A lower bound on the ³P° energy of Zn²²⁺, starting from three moments of the distance between electrons

In Zn²²⁺, N = 8 electrons move around a fixed nucleus of charge Z = 30. In atomic units their nonrelativistic Hamiltonian is H = Σ h_i + Σ 1/r_ij, with h = −½∇² − Z/r and the second sum over the 28 pairs. We bound E, the lowest energy with total spin S = 1, orbital angular momentum L = 1 and odd parity, in the continuum and not just in a basis set. H conserves those and the z components of S and L, so we fix them all. States and levels of H always mean those of this sector. Working is shown rounded, but the final bounds have been verified in interval arithmetic from the exact integrals. Bounds on E are rounded outwards, and the windows between them come from the printed numbers. Some other working uses unrounded values, so its last digits may not match, and a number printed as zero may only be small.

Shells and pairs
The levels of h are −Z²/2n², which is −450 for the K shell (1s) and −112.5 for the L shell (2s and 2p). Call everything orthogonal to them external, or X. There h ≥ −Z²/18 = −50.0. The lowest occupation of the shells is K²L⁶, with a one-electron energy of −(7/4)Z² = −1575. Its only ³P° term comes from the configuration 1s² 2s 2p⁵.

The mean of any function of r₁₂ in a pair state is a combination of the direct and exchange radial integrals F^k and G^k of its k-th Legendre component. For Z = 1 these are:
integral | r₁₂ | 1/r₁₂ | 1/r₁₂²
F⁰(1s,1s) | 35/16 | 5/8 | 2/3
F⁰(1s,2s) | 1007/162 | 17/81 | 0.09007
G⁰(1s,2s) | −896/19683 | 16/729 | 512/10935
F⁰(1s,2p) | 2549/486 | 59/243 | 0.08833
G¹(1s,2p) | −896/2187 | 112/2187 | 256/3645
F⁰(2s,2s) | 2167/256 | 77/512 | 4/105
F⁰(2s,2p) | 2001/256 | 83/512 | 17/420
G¹(2s,2p) | −837/256 | 45/512 | 3/56
F⁰(2p,2p) | 1815/256 | 93/512 | 11/210
F²(2p,2p) | −165/256 | 45/512 | 2/21

They scale as 1/Z, Z and Z². Here are the pair states at Z = 30, with the mean number of pairs that the ³P° term has in each.
pair | number | integrals | ⟨r₁₂⟩ | ⟨1/r₁₂⟩ | ⟨1/r₁₂²⟩
1s² ¹S | 1 | F⁰ | 0.07292 | 18.75 | 600.0
1s2s ¹S | 1/2 | F⁰ + G⁰ | 0.2057 | 6.955 | 123.2
1s2s ³S | 3/2 | F⁰ − G⁰ | 0.2087 | 5.638 | 38.92
1s2p ¹P° | 5/2 | F⁰ + (1/3)G¹ | 0.1703 | 7.796 | 100.6
1s2p ³P° | 15/2 | F⁰ − (1/3)G¹ | 0.1794 | 6.772 | 58.43
2s² ¹S | 0 | F⁰ | 0.2822 | 4.512 | 34.29
2s2p ¹P° | 1 | F⁰ + (1/3)G¹ | 0.2242 | 5.742 | 52.50
2s2p ³P° | 4 | F⁰ − (1/3)G¹ | 0.2969 | 3.984 | 20.36
2p² ¹S | 2/3 | F⁰ + (2/5)F² | 0.2277 | 6.504 | 81.43
2p² ³P | 6 | F⁰ − (1/5)F² | 0.2406 | 4.922 | 30.00
2p² ¹D | 10/3 | F⁰ + (1/25)F² | 0.2355 | 5.555 | 50.57
The pairs 2s² ¹S and 2p² ¹S have the same symmetry. The element between them, −G¹(2s,2p)/√3, is 0.06292 for r₁₂ and −1.522 for 1/r₁₂.

The upper bound
Summed over the pairs, the repulsion is 18.75 + (1/2)·6.955 + (3/2)·5.638 + (5/2)·7.796 + (15/2)·6.772 + 5.742 + 4·3.984 + (2/3)·6.504 + 6·4.922 + (10/3)·5.555 = 175.0, so the hydrogenic state has the energy −1400.0. With Z − q in place of Z in its orbitals, it has −(7/4)(Z² − q²) + 5.834(Z − q). That is least at q = 1.67, and gives E ≤ −1404.8. Hydrogenic orbitals with the separate charges 29.6 for 1s, 28.1 for 2s and 26.6 for 2p, made orthogonal in order of n, give E ≤ −1407.9.

A first lower bound
Bazley's inequality says that 1/r₁₂ ≥ Π(Π r₁₂ Π)⁻¹Π for any projector Π on pair states. For each pair we may choose Π according to where the other electrons are, since that commutes with everything that acts on the pair. Take Π to project on the KK, KL or LL pair states, whichever makes the number of K electrons 2. The resulting Hamiltonian conserves the occupation of the shells. With two K electrons, each pair within the K and L shells keeps a repulsion of 1/⟨r₁₂⟩. The exception is 2s² ¹S with 2p² ¹S, whose 2 × 2 matrix has to be inverted. That gives them 3.777 and 4.679, with −1.044 between them. All other pairs keep nothing.

In K²L⁶ the repulsion kept is 13.71 + (1/2)·4.862 + (3/2)·4.791 + (5/2)·5.873 + (15/2)·5.575 + 4.460 + 4·3.368 + (2/3)·4.679 + 6·4.156 + (10/3)·4.247 = 140.0, which gives an energy of −1435.0. In K²L⁵X, the K and L electrons must have spin 1/2 or 3/2. Of such terms, 1s² 2s² 2p³ ⁴S° keeps the least repulsion, 13.71 + 4.862 + 3·4.791 + (3/2)·5.873 + (9/2)·5.575 + 3.777 + (3/2)·4.460 + (9/2)·3.368 + 3·4.156 = 104.9. In the same way, each other occupation that occurs in the sector has a floor under its energy.
occupation | one-electron energy ≥ | lowest term | repulsion kept | floor
K²L⁵X | −1512.5 | 1s² 2s² 2p³ ⁴S° | 104.9 | −1407.6
K²L⁴X² | −1450.0 | 1s² 2s² 2p² with 1s² 2p⁴ ³P | 78.0 | −1372.0
KL⁷ | −1237.5 | – | 0 | −1237.5
KL⁶X | −1175.0 | – | 0 | −1175.0
KL⁵X² | −1112.5 | – | 0 | −1112.5
L⁷X | −837.5 | – | 0 | −837.5
L⁶X² | −775.0 | – | 0 | −775.0
Of the remaining occupations that symmetry doesn't rule out, K²L³X³ has the lowest floor, −1332.3.
Every floor is higher, so E ≥ −1435.1.

Spending the spare energy
The other occupations have energy to spare, and we can trade it for more repulsion in the lowest one. Write V = 1/r₁₂, W = Π(Π r₁₂ Π)⁻¹Π and Q = 1 − Π. Bazley's inequality loses Δ = ΠVΠ − W. For any operator Y, expanding (1 − r₁₂Y)†V(1 − r₁₂Y) ≥ 0 gives V ≥ Y + Y† − Y†r₁₂Y. With Y = (1 − τ)W + τVΠ, that is V ≥ ΠVΠ − (1 − τ)²Δ + τ(QVΠ + ΠVQ). The last term takes the pair out of Π, and we remove it by completing a square with any κ > 0:
V ≥ ΠVΠ − (1 − τ)²Δ − τ²σ²/κ − κQ, where σ² = ΠV²Π − (ΠVΠ)².
The best τ is Δκ/(Δκ + σ²), which recovers τΔ. In return, a pair that is outside Π now attracts with strength κ. We use this only where the other electrons' shells are those of K²L⁶ less a pair in Π, with its own κ and τ for KK, KL and LL pairs, and keep Bazley's inequality elsewhere.

For example, 1s2p ³P° has Δ = 6.772 − 1/0.1794 = 1.20 and σ² = 58.43 − 6.772² = 12.6. For small κ a class of pairs recovers about κΔ²/σ². Q can be divided as well. Let a pair with both electrons external pay κ′ in place of κ. If σ′² is the share of σ² that comes from such states, then σ²/κ becomes (σ² − σ′²)/κ + σ′²/κ′. Finding σ′² takes further exact integrals, beyond the three moments. Summed over the pairs:
pairs | Δ | σ² | σ′² | Δ²/σ²
KK | 5.04 | 248 | 172 | 0.10
KL | 16.1 | 242 | 89.8 | 1.1
LL | 13.9 | 162 | 95.0 | 1.2

Each other occupation pays for every pair whose removal leaves the same shells as removing a pair from K²L⁶. Its spare energy, the height of its floor above −1435.0, has to cover both that payment and the gain in the bound.
occupation | spare energy | payment
K²L⁵X | 27.5 | 2κ_KL + 5κ_LL
K²L⁴X² | 63.0 | κ′_LL
KL⁷ | 197.5 | 7κ_KK + 21κ_KL
KL⁶X | 260.0 | κ_KK + 6κ_KL
KL⁵X² | 322.5 | κ′_KL
L⁷X | 597.5 | 7κ_KK
L⁶X² | 660.0 | κ′_KK

The occupation with the least to spare for each payment is K²L⁵X. A unit of its spare energy buys at first 1.1/2 = 0.54 from KL pairs or 1.2/5 = 0.24 from LL pairs, if κ′ = κ. It pays nothing for KK pairs, so only the other occupations limit κ_KK. We optimize the prices in several forms, to two digits, and note which occupation has the least left over.
form | κ_KK | κ_KL | κ_LL | κ′_KK | κ′_KL | κ′_LL | least left over | gain
all equal | 3 | 3 | 3 | 3 | 3 | 3 | K²L⁵X | 5.8
only KK pairs | 27 | 0 | 0 | 27 | 0 | 0 | KL⁷ | 1.8
only KK and KL pairs | 0 | 9.1 | 0 | 0 | 9.1 | 0 | KL⁷ | 6.1
only KK and LL pairs | 27 | 0 | 4.3 | 27 | 0 | 4.3 | K²L⁵X | 5.5
κ′ = κ in each class | 10 | 5.6 | 1.8 | 10 | 5.6 | 1.8 | K²L⁵X | 7.1
all free | 14 | 4.1 | 1.7 | 640 | 310 | 52 | K²L⁵X | 10.7

The proof
KK pairs: σ²/κ is 76.0/14 + 172/640 = 5.70, so take τ = 0.47 ≈ 5.04/(5.04 + 5.70). The loss is 0.53²·5.04 + 0.47²·5.70 = 2.67.
KL pairs: σ²/κ is 152/4.1 + 89.8/310 = 37.4, so take τ = 0.30 ≈ 16.1/(16.1 + 37.4). The loss is 0.70²·16.1 + 0.30²·37.4 = 11.3.
LL pairs: σ²/κ is 67.4/1.7 + 95.0/52 = 41.5, so take τ = 0.25 ≈ 13.9/(13.9 + 41.5). The loss is 0.75²·13.9 + 0.25²·41.5 = 10.4.
So K²L⁶ keeps a repulsion of 175.0 − 24.3 = 150.7, for an energy of −1424.3. After paying, the lowest other floors are −1407.6 − 2·4.1 − 5·1.7 = −1424.3 for K²L⁵X, −1372.0 − 52 = −1424.0 for K²L⁴X² and −1112.5 − 310 = −1422.5 for KL⁵X².

Result
−1424.4 ≤ E ≤ −1407.9. The window of 16.5 is 9.4% of the hydrogenic state's repulsion, where Bazley's inequality alone left 27.2.